Entropy of a five-state model with exclusions on the square lattice

Each site of the infinite square lattice is in one of the states a, b, c, d, e. Nearest neighbours may not form the pairs ae, bd, be, cc, cd, ce or dd, in either order. All allowed configurations have weight 1. Bound κ = lim Z^(1/N), where Z sums these weights on a rectangle of N sites with free boundaries. The entropy per site is ln κ.

Bounds are rounded outwards (lower ones down, upper ones up), and the gaps between them come from the printed numbers.

Let λₙ and μₙ be the growth factors of Z per row on an open strip and on a cylinder, with rows of n sites. Building Z column by column instead uses a matrix S that is symmetric, because the weights are mirror symmetric. Rayleigh's principle for S, with half of a strip as trial vector, gives κ^(n−m) ≥ λₙ/λₘ for odd m < n, and tr Sⁿ gives κⁿ ≤ μₙ for even n (Calkin–Wilf).

Each growth factor is the top eigenvalue of a transfer matrix T. Rows equivalent under spatial symmetry form one class. Entry (i, j) sums the weights of all rows of class j that can follow one of class i. Rows that are forbidden, or that nothing can follow, are left out.

Strip of 1, on a, b, c, d, e: T = [1 1 1 1 0; 1 1 1 0 0; 1 1 0 0 0; 1 0 0 0 1; 0 0 0 1 1] has the characteristic factor x³ − 2x² − 3x + 1, so λ₁ ≈ 2.9122.
Strip of 2, on aa, ab, ac, ad, bb, bc, de, ee: T = [1 2 2 2 1 2 0 0; 1 2 2 1 1 2 0 0; 1 2 1 1 1 1 0 0; 1 1 1 1 0 0 1 0; 1 2 2 0 1 2 0 0; 1 2 1 0 1 1 0 0; 0 0 0 1 0 0 1 1; 0 0 0 0 0 0 2 1] maps (192, 181, 144, 81, 170, 133, 13, 4) to (1440, 1359, 1082, 611, 1278, 1001, 98, 30), so 1440/192 ≤ λ₂ ≤ 611/81. Numerically, λ₂ ≈ 7.5142. Closing it changes nothing, so μ₂ = λ₂.
Cylinder of 3, on aaa, aab, aac, aad, abb, abc, bbb, bbc, dee, eee: T = [1 3 3 3 3 6 1 3 0 0; 1 3 3 2 3 6 1 3 0 0; 1 3 2 2 3 4 1 2 0 0; 1 2 2 2 1 2 0 0 0 0; 1 3 3 1 3 6 1 3 0 0; 1 3 2 1 3 4 1 2 0 0; 1 3 3 0 3 6 1 3 0 0; 1 3 2 0 3 4 1 2 0 0; 0 0 0 0 0 0 0 0 2 1; 0 0 0 0 0 0 0 0 3 1] has the characteristic factor x⁴ − 18x³ − 14x² + 112x + 128, so μ₃ ≈ 18.409.

Each eigenvalue lies between a Rayleigh quotient and the largest ratio (Tv)ᵢ/vᵢ of a positive vector (Collatz–Wielandt), and what follows uses those enclosures unrounded, or the exact values. The table takes the best m, and gives the least gap so far in ln κ over the entropy, Δ ≈ 0.975 per site. The time at n = 5 includes finding μ₅.
n | m | κ ≥ | κ ≤ | gap/Δ | time
2 | 1 | 2.5802 | 2.7413 | 6.2% | <0.01 s
3 | 1 | 2.6144 | – | 4.9% | <0.01 s
4 | 3 | 2.6497 | 2.6531 | 0.13% | 0.02 s
5 | 3 | 2.6501 | – | 0.12% | 0.04 s
6 | 5 | 2.65059 | 2.65075 | 0.0062% | 0.4 s
7 | 5 | 2.65060 | – | 0.0058% | 0.4 s
8 | 7 | 2.6506163 | 2.6506259 | 0.00037% | 13 s

Parity matters here: μ₃^(1/3) = 2.640 is below κ. The trial vector may also weight the states a, b, c, d, e along each side of the strip: (5, 5, 4, 2, 1) lifts √(λ₃/λ₁) from 2.61441 to 2.65015, and (4, 4, 3, 2, 0) lifts √(λ₅/λ₃) from 2.650127 to 2.650606.

Altogether 0.9747921 ≤ ln κ ≤ 0.9747959. With activities exp(∓0.005) for state a, μ₈ gives κ ≤ 2.6448677 and κ ≤ 2.6564131. By convexity, with κ ≥ 2.6506163, its share ρ of the sites obeys 0.4342 ≤ ρ ≤ 0.4370.